Diamagnetism and the Landau bound combined

(a) A particle in the plane has H = Π² + V, where Π = p − A and ħ = 2m = 1. The field curl A is B = 6r² − 1/2, and V = r⁶. Enclose its lowest energy E₀ over all angular momenta.
(b) As in (a), with B = 8r² − 1/2.

Bounds are rounded outwards (lower ones down, upper ones up). Gaps and percentages come from the rounded numbers as printed.

(a) As [Π₁, Π₂] = iB, Π² − B is a square. By the diamagnetic inequality also Π² ≥ div W − W² for any radial field W, with div W = W′ + W/r. Mixing them in shares θ and 1 − θ gives H ≥ U = V + θB + (1 − θ)(div W − W²).

θ = 1 has U = r⁶ + 6r² − 1/2, and so E₀ ≥ −1/2 = −0.5.

θ = 0 with W = r³/2 + 5r/4 has
  U = r⁶ + (−r⁶/4 − 5r⁴/4 + 7r²/16 + 5/2) = 3r⁶/4 − 5r⁴/4 + 7r²/16 + 5/2
  U − 12/5 = 3r⁶/4 − 5r⁴/4 + 7r²/16 + 1/10 = (3/4)r²(r² − 1)² + (1/4)(r² − 5/8)² + 3/1280 ≥ 0
so E₀ ≥ 12/5 = 2.4.

θ = 1/4 with W = 3r³/5 + 9r/5 has
  U = r⁶ + (1/4)(6r² − 1/2) + (3/4)(−9r⁶/25 − 54r⁴/25 − 21r²/25 + 18/5) = 73r⁶/100 − 81r⁴/50 + 87r²/100 + 103/40
  U − 5/2 = 73r⁶/100 − 81r⁴/50 + 87r²/100 + 3/40 = (r² − 7/6)²(73r²/100 + 27/490) + 83r⁴/2940 + 5r²/1008 ≥ 0
so E₀ ≥ 5/2 = 2.5.

Upper bound. Take A azimuthal, of size 3r³/2 − r/4. Radial states see the potential 13r⁶/4 − 3r⁴/4 + r²/16. Take ψ = (1 + 4r²/3)φ with φ = e^(−2r²), so that ψ′/φ = −16r³/3 − 4r/3. Averaging over the normalized φ², ⟨rⁿ⁺²⟩/⟨rⁿ⟩ = (n + 2)/8, so ⟨r²⟩ = 1/4, ⟨r⁴⟩ = 1/8, ⟨r⁶⟩ = 3/32, ⟨r⁸⟩ = 3/32 and ⟨r¹⁰⟩ = 15/128. Then
  norm = ⟨16r⁴/9 + 8r²/3 + 1⟩ = 2/9 + 2/3 + 1 = 17/9
  kinetic = ⟨256r⁶/9 + 128r⁴/9 + 16r²/9⟩ = 8/3 + 16/9 + 4/9 = 44/9
  potential = ⟨52r¹⁰/9 + 22r⁸/3 + 49r⁶/36 − 7r⁴/12 + r²/16⟩ = 65/96 + 11/16 + 49/384 − 7/96 + 1/64 = 551/384
and E₀ ≤ (44/9 + 551/384)/(17/9) = 7285/2176 < 3.35.

So 2.50 ≤ E₀ ≤ 3.35, a gap of 28% of ⟨Π²⟩ (3.01). Numerically (uncertified) E₀ ≈ 3.309. On the same scale the lower bounds −0.50, 2.40 and 2.50 miss it by 127%, 30% and 27%, and the upper by 1.4%.

(b) θ = 1 has U = r⁶ + 8r² − 1/2, and so E₀ ≥ −1/2 = −0.5.

θ = 0 with W = r³/2 + 5r/4 has
  U = r⁶ + (−r⁶/4 − 5r⁴/4 + 7r²/16 + 5/2) = 3r⁶/4 − 5r⁴/4 + 7r²/16 + 5/2
  U − 12/5 = 3r⁶/4 − 5r⁴/4 + 7r²/16 + 1/10 = (3/4)r²(r² − 1)² + (1/4)(r² − 5/8)² + 3/1280 ≥ 0
so E₀ ≥ 12/5 = 2.4.

θ = 1/3 with W = r³/2 + 9r/4 has
  U = r⁶ + (1/3)(8r² − 1/2) + (2/3)(−r⁶/4 − 9r⁴/4 − 49r²/16 + 9/2) = 5r⁶/6 − 3r⁴/2 + 5r²/8 + 17/6
  U − 11/4 = 5r⁶/6 − 3r⁴/2 + 5r²/8 + 1/12 = (r² − 1)²(5r²/6 + 7/96) + (3/32)(r² − 1/3)² ≥ 0
so E₀ ≥ 11/4 = 2.75.

Upper bound. Take A azimuthal, of size 2r³ − r/4. Radial states see the potential 5r⁶ − r⁴ + r²/16. Take ψ = (1 + 3r²/2)φ with φ = e^(−9r²/4), so that ψ′/φ = −27r³/4 − 3r/2. Averaging over the normalized φ², ⟨rⁿ⁺²⟩/⟨rⁿ⟩ = (n + 2)/9, so ⟨r²⟩ = 2/9, ⟨r⁴⟩ = 8/81, ⟨r⁶⟩ = 16/243, ⟨r⁸⟩ = 128/2187 and ⟨r¹⁰⟩ = 1280/19683. Then
  norm = ⟨9r⁴/4 + 3r² + 1⟩ = 2/9 + 2/3 + 1 = 17/9
  kinetic = ⟨729r⁶/16 + 81r⁴/4 + 9r²/4⟩ = 3 + 2 + 1/2 = 11/2
  potential = ⟨45r¹⁰/4 + 51r⁸/4 + 137r⁶/64 − 13r⁴/16 + r²/16⟩ = 1600/2187 + 544/729 + 137/972 − 13/162 + 1/72 = 27161/17496
and E₀ ≤ (11/2 + 27161/17496)/(17/9) < 3.734.

So 2.750 ≤ E₀ ≤ 3.734, a gap of 28% of ⟨Π²⟩ (3.47). Numerically (uncertified) E₀ ≈ 3.6889. On the same scale the lower bounds −0.500, 2.400 and 2.750 miss it by 121%, 37% and 27%, and the upper by 1.3%.